Sturm sequences for two spins 4 in opposite fields

Two spins 4 with total Sᶻ = 0 have H = JS₁ᶻS₂ᶻ + b(S₁ᶻ − S₂ᶻ) + g(S₁⁺S₂⁻ + h.c.). Enclose the two lowest levels E₀ and E₁ for
  (a) J = −1, b = −3, g = 1
  (b) J = −2, b = −3, g = 2
  (c) J = 3, b = −3, g = 1
  (d) J = −2, b = 8, g = 1

Bounds are rounded outwards (lower ones down, upper ones up). Percentages come from the rounded numbers as printed, and are rounded up.

(a) In the states with S₁ᶻ = k − 4, for k = 0 to 8, H is tridiagonal, and the squared element from k to k + 1 is cₖ = g²(k + 1)²(8 − k)². The diagonal is d = (40, 27, 16, 7, 0, −5, −8, −9, −8), and c = (64, 196, 324, 400, 400, 324, 196, 64). With √c ≤ (8, 14, 18, 20, 20, 18, 14, 8), Gershgorin gives E₀ ≥ −43. Gaussian elimination writes H − E as a sum of squares, weighted by the pivots q₀ = d₀ − E and qₖ₊₁ = dₖ₊₁ − E − cₖ/qₖ. By Sylvester's law of inertia, as many are negative as there are levels below E. They are exact fractions, shown rounded:
E | pivots (rounded) | levels below E
−36.4 | 76.40, 62.56, 49.27, 36.82, 25.54, 15.74, 7.81, 2.31, 0.67 | 0
−36.3 | 76.30, 62.46, 49.16, 36.71, 25.40, 15.55, 7.47, 1.06, −32.05 | 1
−23.3 | 63.30, 49.29, 35.32, 21.13, 4.37, −73.29, 19.72, 4.36, 0.63 | 1
−23.2 | 63.20, 49.19, 35.22, 21.00, 4.15, −78.14, 19.35, 4.07, −0.53 | 2
So −36.4 < E₀ < −36.3 and −23.3 < E₁ < −23.2. E₁ − E₀ is 13.1 to within 0.8%.

(b) The diagonal is d = (56, 36, 20, 8, 0, −4, −4, 0, 8), and c = (256, 784, 1296, 1600, 1600, 1296, 784, 256). With √c ≤ (16, 28, 36, 40, 40, 36, 28, 16), Gershgorin gives E₀ ≥ −80.
E | pivots (rounded) | levels below E
−68 | 124.00, 101.94, 80.31, 59.86, 41.27, 25.23, 12.64, 5.97, 33.09 | 0
−67 | 123.00, 100.92, 79.23, 58.64, 39.72, 22.71, 5.94, −64.92, 78.94 | 1
−41 | 97.00, 74.36, 50.46, 23.31, −27.63, 94.92, 23.35, 7.42, 14.49 | 1
−40 | 96.00, 73.33, 49.31, 21.72, −33.68, 83.51, 20.48, 1.72, −100.74 | 2
So −68 < E₀ < −67 and −41 < E₁ < −40. E₁ − E₀ is 27 to within 3.8%.

(c) The diagonal is d = (−24, −9, 0, 3, 0, −9, −24, −45, −72), and c = (64, 196, 324, 400, 400, 324, 196, 64). With √c ≤ (8, 14, 18, 20, 20, 18, 14, 8), Gershgorin gives E₀ ≥ −80.
E | pivots (rounded) | levels below E
−74.6 | 50.60, 64.34, 71.55, 73.07, 69.13, 59.81, 45.18, 25.26, 0.07 | 0
−74.5 | 50.50, 64.23, 71.45, 72.97, 69.02, 59.70, 45.07, 25.15, −0.04 | 1
−52.3 | 28.30, 41.04, 47.52, 48.48, 44.05, 34.22, 18.83, −3.11, 0.89 | 1
−52.2 | 28.20, 40.93, 47.41, 48.37, 43.93, 34.09, 18.70, −3.28, −0.31 | 2
So −74.6 < E₀ < −74.5 and −52.3 < E₁ < −52.2. E₁ − E₀ is 22.3 to within 0.5%.

(d) The diagonal is d = (−32, −30, −24, −14, 0, 18, 40, 66, 96), and c = (64, 196, 324, 400, 400, 324, 196, 64). With √c ≤ (8, 14, 18, 20, 20, 18, 14, 8), Gershgorin gives E₀ ≥ −56.
E | pivots (rounded) | levels below E
−49.2 | 17.20, 15.48, 12.54, 9.36, 6.46, 5.24, 27.38, 108.04, 144.61 | 0
−49.1 | 17.10, 15.36, 12.34, 8.84, 3.84, −37.00, 97.86, 113.10, 144.53 | 1
−36.6 | 4.60, −7.31, 39.40, 14.38, 8.78, 9.03, 40.72, 97.79, 131.95 | 1
−36.5 | 4.50, −7.72, 37.88, 13.95, 7.82, 3.35, −20.26, 112.18, 131.93 | 2
So −49.2 < E₀ < −49.1 and −36.6 < E₁ < −36.5. E₁ − E₀ is 12.6 to within 0.8%.